Ground-state phase diagram of the lattice gas on the ruby lattice

The infinite ruby lattice has sites (−1,−1), (2,−1), (1,1), (3,1), (−1,2), (1,3), repeated with periods (5,0) and (0,5), with metric R² = x² + xy + y². Each site has an occupation n = 0 or 1, and H = Σ V nᵢnⱼ + Σ W nᵢnⱼnₖ − Σ μ nᵢ, counting each pair once, with couplings labelled by symmetry class. W acts on every image of the right triangle (2,−1), (1,1), (3,1) (2 per site).

class | R² | example | pairs per site
1 | 3 | (2,−1) to (1,1) | 1
2 | 4 | (1,1) to (3,1) | 1

Bound the ground-state energy per site, E₀, for all real V₁, V₂, W and μ.

With spatial averages θ = ⟨n⟩, P = ⟨nᵢnⱼ⟩ and T = ⟨nᵢnⱼnₖ⟩, the energy per site is E = −μθ + V₁P₁ + V₂P₂ + 2WT. An inequality that holds in every state of a small cluster can be averaged over all the cluster's symmetry images. That makes it a linear constraint on these moments in any configuration, periodic or not. Below, a, b, c, … are the values on a cluster's sites, in order, and brackets give the classes of their pairs.

On the pair a (1,1), b (3,1) [in class 2], L₁ = ⟨(1−a)(1−b)⟩ = 1 − 2θ + P₂ ≥ 0.
On (2,−1), (1,1) [in class 1], L₂ = ⟨(1−a)(1−b)⟩ = 1 − 2θ + P₁ ≥ 0.
On the right triangle a (2,−1), b (1,1), c (3,1) [bc in class 2; abc in T], L₃ = ⟨bc(1−a)⟩ = P₂ − T ≥ 0.
On (2,−1), (1,1), (3,1) [ab in class 1; abc in T], L₄ = ⟨ab(1−c)⟩ = P₁ − T ≥ 0.
On (2,−1), (1,1), (3,1) [ab in class 1; bc in 2; abc in T], L₅ = ⟨b(1−a)(1−c)⟩ = θ − P₁ − P₂ + T ≥ 0.
On (1,1), (3,1), (1,3) [all pairs in class 2], the integer N = a+b+c has ⟨N⟩ = 3θ and ⟨N²⟩ = 3θ + 6P₂, so (N−1)(N−2) ≥ 0 gives L₆ = 1 − 3θ + 3P₂ ≥ 0.
On the rectangle a (2,−1), b (4,−1), c (1,1), d (3,1), add these lines, whose means follow the arrows:
  −(a + b + c + d) → −4θ
  abc + abd + acd + bcd → 4T
Over 2⁴ states the least sum is −2, so L₇ = 1 − 2θ + 2T ≥ 0.

These, with the obvious T ≥ 0, enclose a polytope with 12 vertices. As E is linear, its least value at a vertex bounds E₀ from below.

vertex | k with Lₖ = 0 | θ | P₁ | P₂ | T | E
I | 1, 2, 3, 4, 5 | 1 | 1 | 1 | 1 | V₁ + V₂ + 2W − μ
II | 1, 5, 6, 7 | 2/3 | 1/2 | 1/3 | 1/6 | (3V₁ + 2V₂ + 2W − 4μ)/6
III | 1, 2, 3, 4, 6 | 2/3 | 1/3 | 1/3 | 1/3 | (V₁ + V₂ + 2W − 2μ)/3
IV | 5, 6, 7 | 1/2 | 1/3 | 1/6 | 0 | (2V₁ + V₂ − 3μ)/6
V | 2, 4, 5, 7 | 1/2 | 0 | 1/2 | 0 | (V₂ − μ)/2
VI | 3, 4, 6 | 1/3 | 0 | 0 | 0 | −μ/3
VII | 3, 4, 5 | 0 | 0 | 0 | 0 | 0
VIII | 1, 2, 5, 7 | 3/4 | 1/2 | 1/2 | 1/4 | (2V₁ + 2V₂ + 2W − 3μ)/4
IX | 1, 2, 6, 7 | 2/3 | 1/3 | 1/3 | 1/6 | (V₁ + V₂ + W − 2μ)/3
X | 2, 4, 6, 7 | 1/2 | 0 | 1/6 | 0 | (V₂ − 3μ)/6
XI | 1, 3, 5, 6 | 2/3 | 2/3 | 1/3 | 1/3 | (2V₁ + V₂ + 2W − 2μ)/3
XII | 3, 5, 6 | 1/3 | 1/3 | 0 | 0 | (V₁ − μ)/3

Periodic structures realize these:
I: the full lattice.
II: vacancies only where 2x + y ≡ 2 mod 5 (6-site cell).
III: vacancies only where x ≡ 2, 3 mod 5 (6-site cell).
IV: particles only where x ≡ 1, 2 mod 5 (6-site cell).
V: particles only where x ≡ 1, 3 mod 5 (6-site cell).
VI: particles only where y ≡ 2, 3 mod 5 (6-site cell).
VII: the empty lattice.
VIII: vacancies only at (−1,−3), (3,1), (−1,4), with periods (5,0), (−5,10) (12-site cell).
IX: vacancies only at (−1,−3), (1,−2), (1,1), (2,4), with periods (5,0), (−5,10) (12-site cell).
X: particles only where y ≡ 1, 4, 7, 8 mod 10 (12-site cell).
XI: vacancies only where x − y ≡ 0 mod 3 (18-site cell).
XII: particles only where x − y ≡ 0 mod 3 (18-site cell).

As all 12 are realized, the bound is always exact. A realized vertex is a ground state wherever no adjacent vertex (in brackets) is lower, for example:
X: 2V₁ + V₂ + 4W ≥ μ (III), V₁ ≥ 0 (IV), V₂ ≥ 0 (V), μ ≥ V₂ (VI), 2V₁ + V₂ + 2W ≥ μ (IX).
XI: V₁ + 2V₂ + 4W ≥ μ (I), V₁ + 2W ≤ 0 (II), V₁ ≤ 0 (III), μ ≥ V₁ + V₂ + 2W (XII).
XII: V₂ ≥ μ (IV), V₁ ≤ 0 (VI), μ ≥ V₁ (VII), V₁ + V₂ + 2W ≥ μ (XI).

The last table starts from the box in which each moment has its own range, and admits the Lₖ by cluster size. It counts the region's vertices and those that a structure realizes. The searches whose results were kept took 0.02 s, with candidate clusters and inequalities already listed.

inequalities | vertices | realized | relative volume
none | 16 | 2 | 176
up to 2 sites | 16 | 2 | 117
up to 3 sites | 9 | 8 | 1.04
up to 4 sites | 12 | 12 | 1.00